Onsager's lower bound for Bh³⁺

The bohrium ion Bh³⁺ has 104 electrons and a fixed nucleus, with H = Σᵢ(−½∇ᵢ² − 107/rᵢ) + W (continuum, nonrelativistic, atomic units), where W sums 1/rᵢⱼ over 5356 pairs. Bound its lowest energy E by replacing W with a one-electron potential.

Bounds are rounded outwards (lower ones down, upper ones up). Gaps and percentages come from the printed numbers.

The Hartree–Fock determinant [Rn] 5f¹⁴ 6d⁴ ⁵D gives E ≤ −36732. Its repulsion, 13574, is a spherical Hartree energy of 14127 less X = 553 for exchange and self-interaction. Dropping W leaves hydrogenic shells with 2, 8, 18, 32 and 44 electrons, so E ≥ −107²(2/2 + 8/8 + 18/18 + 32/32 + 44/50) ≥ −55872.

Smear each electron into a unit cloud ∝ exp(−|x − xᵢ|²/s²). By Newton's theorem two clouds repel by at most 1/rᵢⱼ, and the 104 clouds minus any screening charge σ have positive Coulomb energy, a square that we drop. If σ is a sum of Gaussians with charges q and radii a,

W ≥ Σᵢu(rᵢ) − D,  u(r) = Σq erf(r/√(a² + s²))/r − 1/(√(2π)s),  D = ΣΣqq′/√(π(a² + a′²)).

The electrons are now independent, so E is at least the sum of the 104 lowest levels of −½∇² − 107/r + u, less D. One Gaussian, with q = 78.2, a = 0.2 and s = 0.051, makes u = 78.2 erf(r/√0.042601)/r − 1/(0.051√(2π)) and D = 78.2²/(0.2√(2π)) ≤ 12198.14. Sturm counts bound the levels from below, per electron: 1s² −5305.69, 2s² −1023.31, 2p⁶ −1019.98, 3s² −270.45, 3p⁶ −264.26, 3d¹⁰ −251.18, 4s² −80.97, 4p⁶ −75.35, 4d¹⁰ −63.22, 5s² −42.60, 4f¹⁴ −42.41, 5p⁶ −40.30, 5d¹⁰ −35.77, 5f¹⁴ −29.14, 6s² −28.56, 6p⁶ −27.44, 6d⁴ −25.24, so E ≥ −26671.50 − 12198.14 ≥ −38870.

Mean radii run from 0.014 to 1.8, so let each electron take, at each r, the allowed s that makes u largest. Each row refits the parameters (the first four rows start from the later ones), and its gap is measured from −36732.

Gaussians in σ | total charge | allowed widths | E ≥ | gap | gap/X | seconds
1 | 78.2 | 0.051 | −38870 | 2138 | 3.87 | 0.9
6 | 104.09 | 0.04 | −37967 | 1235 | 2.23 | 1
6 | 103.85 | 0.024, 0.088 | −37514 | 782 | 1.41 | 1
6 | 103.8 | 0.018, 0.049, 0.16 | −37392 | 660 | 1.19 | 1
1 | 77.1 | all | −38490 | 1758 | 3.18 | 0.7
2 | 93.8 | all | −37462 | 730 | 1.32 | 0.9
3 | 100.1 | all | −37298 | 566 | 1.02 | 2
4 | 101.6 | all | −37276 | 544 | 0.984 | 3
5 | 103.3 | all | −37272 | 540 | 0.976 | 3
6 | 103.8 | all | −37270 | 538 | 0.973 | 3

Of the first row's gap, more Gaussians alone remove 42%, free widths alone 18%, and both 75%.

With the single width 0.04, (q, a) = (0.69, 0.038), (3.8, 0.047), (14.2, 0.081), (33.3, 0.2), (35, 0.53), (17.1, 1.3) gives D ≤ 13409.59 and, per electron, the lower bounds 1s² −5204.33, 2s² −954.18, 2p⁶ −942.26, 3s² −255.81, 3p⁶ −245.22, 3d¹⁰ −221.25, 4s² −76.01, 4p⁶ −70.27, 4d¹⁰ −58.28, 4f¹⁴ −40.26, 5s² −25.22, 5p⁶ −22.72, 5d¹⁰ −17.91, 6s² −12.59, 5f¹⁴ −11.85, 6p⁶ −11.83, 6d⁴ −10.71, so E ≥ −24556.86 − 13409.59 ≥ −37967.

The last row's (q, a) = (1.5, 0.013), (4.9, 0.035), (13.1, 0.083), (32.3, 0.2), (36.1, 0.53), (15.9, 1.2) gives D ≤ 14030.55 (the unrounded sum of self-energies near 69.0, 274, 825, 2081, 981, 84.0 and cross terms near 222, 264, 273, 115, 22.4, 804, 880, 376, 73.2, 2205, 995, 195, 2323, 476, 494). At a few radii, with one term for each Gaussian and the smeared electron's self-energy last, adding the terms as rounded:

r | best s | u(r) | screened charge 107 − ru
0.01 | 0.010 | 92 + 148 + 176 + 182 + 77 + 15 − 40 = 650 | 100.5
0.03 | 0.016 | 48 + 119 + 168 + 180 + 77 + 15 − 25 = 582 | 89.5
0.1 | 0.034 | 15.0 + 48.8 + 116.0 + 166.1 + 75.8 + 14.9 − 11.7 = 424.9 | 64.5
0.3 | 0.081 | 5.0 + 16.3 + 43.7 + 102.4 + 68.7 + 14.6 − 4.9 = 245.8 | 33.3
1 | 0.29 | 1.50 + 4.90 + 13.10 + 32.30 + 35.41 + 11.89 − 1.38 = 97.72 | 9.3
3 | 1.1 | 0.50 + 1.63 + 4.37 + 10.77 + 12.03 + 5.25 − 0.36 = 34.19 | 4.4

Its lowest levels, beside those of the bare nucleus:

subshell | electrons | −107²/2n² | level ≥ | running sum
1s | 2 | −5725 | −5089.51 | −10179.02
2s | 2 | −1431 | −917.80 | −12014.62
2p | 6 | −1431 | −894.77 | −17383.24
3s | 2 | −636 | −246.39 | −17876.02
3p | 6 | −636 | −234.25 | −19281.52
3d | 10 | −636 | −210.95 | −21391.02
4s | 2 | −358 | −69.36 | −21529.74
4p | 6 | −358 | −63.34 | −21909.78
4d | 10 | −358 | −51.83 | −22428.08
4f | 14 | −358 | −35.56 | −22925.92
5s | 2 | −229 | −17.49 | −22960.90
5p | 6 | −229 | −14.87 | −23050.12
5d | 10 | −229 | −10.08 | −23150.92
5f | 14 | −229 | −4.00 | −23206.92
6s | 2 | −159 | −3.86 | −23214.64
6p | 6 | −159 | −3.01 | −23232.70
6d | 4 | −159 | −1.68 | −23239.42

So E ≥ −23239.42 − 14030.55 ≥ −37270, and the gap of 538 is 1.5% of the upper bound's size and 4.0% of the repulsion. Deleting each Gaussian in turn, without refitting, costs 72, 371, 1351, 3484, 1418 and 98.

Evaluating each step in the determinant splits the gap (uncertified):

source | first row | last row
smearing | 794 | 233
square: clouds about their spherical mean | 474 | 299
square: that mean minus σ | 737 | 2
the rest: orbital relaxation, mesh and rounding | 133 | 4

The hole energy, u minus the potential of σ, stands in for exchange. Per electron:

orbital | ⟨r⟩ | s there | exchange | hole energy | ratio
1s | 0.014 | 0.011 | −37.8 | −57.6 | 1.5
2s | 0.059 | 0.024 | −16.1 | −27.8 | 1.7
2p | 0.049 | 0.021 | −16.0 | −30.8 | 1.9
3s | 0.14 | 0.043 | −8.49 | −15.3 | 1.8
3p | 0.14 | 0.043 | −8.36 | −16.1 | 1.9
3d | 0.12 | 0.039 | −8.25 | −17.1 | 2.1
4s | 0.30 | 0.081 | −4.66 | −8.52 | 1.8
4p | 0.30 | 0.081 | −4.51 | −8.69 | 1.9
4d | 0.29 | 0.079 | −4.26 | −8.82 | 2.1
4f | 0.27 | 0.074 | −3.90 | −8.92 | 2.3
5s | 0.59 | 0.16 | −2.40 | −4.46 | 1.9
5p | 0.61 | 0.17 | −2.25 | −4.38 | 1.9
5d | 0.66 | 0.18 | −1.95 | −4.10 | 2.1
5f | 0.78 | 0.21 | −1.40 | −3.41 | 2.4
6s | 1.3 | 0.40 | −0.850 | −1.81 | 2.1
6p | 1.4 | 0.44 | −0.708 | −1.63 | 2.3
6d | 1.8 | 0.60 | −0.514 | −1.19 | 2.3

Summed over the determinant's electrons, hole energies overshoot exchange by 40, 112, 149, 149, 67 and 10 in shells n = 1, 2, 3, 4, 5 and 6. The gap is 374 times the 6d orbital's binding energy, 1.44, far too coarse for ionization energies.